Consistent marginals for the spin-(3/2, ½) XYZ comb

Each cell n ∈ ℤ has spins aₙ and bₙ of lengths 3/2 and ½ (ħ = 1), and

H = Σₙ [aˣₙaˣₙ₊₁ + 0.5 (aʸₙaʸₙ₊₁ + aʸₙbʸₙ) + 0.8 (aᶻₙaᶻₙ₊₁ + aᶻₙbᶻₙ) + aˣₙbˣₙ].

Bound the ground-state energy per cell, e, by requiring a cluster's density matrix to look translation invariant.

Gaps and percentages come from the printed, rounded numbers, unless stated otherwise.

On the consecutive sites a₁, b₁, a₂, b₂, a₃ (written a₁…a₃), sharing each term equally among its copies gives

K = (1/2) (aˣ₁aˣ₂ + aˣ₂aˣ₃ + aˣ₁bˣ₁ + aˣ₂bˣ₂) + (1/4) (aʸ₁aʸ₂ + aʸ₂aʸ₃ + aʸ₁bʸ₁ + aʸ₂bʸ₂) + (2/5) (aᶻ₁aᶻ₂ + aᶻ₂aᶻ₃ + aᶻ₁bᶻ₁ + aᶻ₂bᶻ₂),

whose translates add up to H. The sectors of K begin at −3.36955 for even parity of the number of steps down from all spins up and −3.36955 for odd. So e ≥ −3.3696 (bounds are verified and rounded outwards). Averaged over translations, the true state has the same reduced density matrix (marginal) on a₁b₁a₂ and a₂b₂a₃, and minimizing ⟨K⟩ under that condition raises the bound to −3.2992. To see what matters, each row below requires one more operator to have the same mean on all its copies in the cluster. Each was picked for its gain and simplicity, from up to 13 tried at that step.

operator | copies' means in the previous optimal density matrix | e ≥ | part of the full gain so far | lost if only this row is dropped (from unrounded values)
(aˣₙ)² | 1.96, 1.90, 2.05 | −3.3446 | 36% | 15%
aʸₙbʸₙ | −0.22, −0.10 | −3.3208 | 69% | 2%
(aᶻₙ)² | 1.12, 1.01, 1.11 | −3.3133 | 80% | 13%
bˣₙaˣₙ₊₁ | 0.577, 0.603 | −3.3107 | 84% | 7%
aˣₙbˣₙ | −0.633, −0.623 | −3.3087 | 87% | 4%
aʸₙaʸₙ₊₁ | −0.262, −0.299 | −3.3079 | 88% | 3%
aˣₙaˣₙ₊₁ | −1.827, −1.818 | −3.3069 | 89% | 1%

The multipliers of these conditions add terms that cancel between translates. Rounded, they give the certificate

K′ = 0.3 aˣ₁aˣ₂ + 0.7 aˣ₂aˣ₃ + 0.4 aʸ₁aʸ₂ + 0.1 aʸ₂aʸ₃ + 0.4 aᶻ₁aᶻ₂ + 0.4 aᶻ₂aᶻ₃ − 0.1 aˣ₁bˣ₁ + 1.1 aˣ₂bˣ₂ + 0.1 aʸ₁bʸ₁ + 0.4 aʸ₂bʸ₂ + 0.4 aᶻ₁bᶻ₁ + 0.4 aᶻ₂bᶻ₂ − 0.3 (aˣ₂)² + 0.3 (aˣ₃)² + 0.1 (aᶻ₁)² − 0.2 (aᶻ₂)² + 0.1 (aᶻ₃)² − 0.7 bˣ₁aˣ₂ + 0.7 bˣ₂aˣ₃.

The sectors of K′ begin at −3.31121 for even parity and −3.31121 for odd. So e ≥ −3.3113. The last row's −3.3069 uses the multipliers before rounding, and the full −3.2992 uses all the conditions, in separate certificates.

Matrix-product states of bond dimension χ give e ≤ −3.241 (χ = 2), −3.258 (χ = 4) and −3.259 (χ = 8 to 32). The best product state found has −3.000, so the correlation energy is about 0.259. The table's three lower bounds impose no condition, equal means for the terms of H, and equal marginals. The gap from the third to −3.259 is given relative to the correlation energy.

best cluster tried of each length | states | no condition | terms of H | marginals | gap | time
a₁b₁a₂ | 32 | −3.615 | −3.615 | −3.610 | 136% | 0.04 s
a₁…b₂ | 64 | −3.610 | −3.610 | −3.610 | 136% | 0.04 s
a₁…a₃ | 256 | −3.3696 | −3.343 | −3.2992 | 16% | 0.6 s
a₁…b₃ | 512 | −3.364 | −3.338 | −3.299 | 15% | 4 s

Hence −3.299 ≤ e ≤ −3.259. The lower bound comes from the marginals on a₁…b₃, by a separate certificate that is not printed. On a₁…b₃, operators outside H close 49% of the gap left at −3.338.

uncertified mean (a selection) | optimum on 5 spins | on 6 | trial state
aˣₙaˣₙ₊₁ | −1.847 | −1.851 | −1.993
aʸₙaʸₙ₊₁ | −0.261 | −0.250 | −0.262
aᶻₙaᶻₙ₊₁ | −0.548 | −0.546 | −0.331
aˣₙbˣₙ | −0.642 | −0.645 | −0.687
aʸₙbʸₙ | −0.146 | −0.146 | −0.129
aᶻₙbᶻₙ | −0.210 | −0.209 | −0.149
(aˣₙ)² | 1.949 | 1.953 | 2.059
(aᶻₙ)² | 1.018 | 1.017 | 0.890

The optimum has entropy 1.08 bits on a₁…a₃ but 1.72 on a₁b₁a₂, a drop that no translation-invariant state can have. On a₁…b₃ the drop is 1.5 bits.

With coefficient g on O = aᶻₙaᶻₙ₊₁ + aᶻₙbᶻₙ, equal marginals within a₁…a₃ and freshly optimized trial states with χ ≤ 16 give:

g | e ≥ | e ≤ | product state | gap | ⟨O⟩ at the optimum | in the trial state
0.4 | −3.1211 | −3.1173 | −3.0000 | 3.2% | −0.257 | −0.264
0.8 | −3.2992 | −3.259 | −3.000 | 16% | −0.758 | −0.480
1.2 | −3.951 | −3.892 | −3.600 | 20% | −2.445 | −2.684
1.6 | −5.026 | −5.008 | −4.800 | 8.7% | −2.817 | −2.855
2.4 | −7.3403 | −7.3346 | −7.2000 | 4.2% | −2.936 | −2.941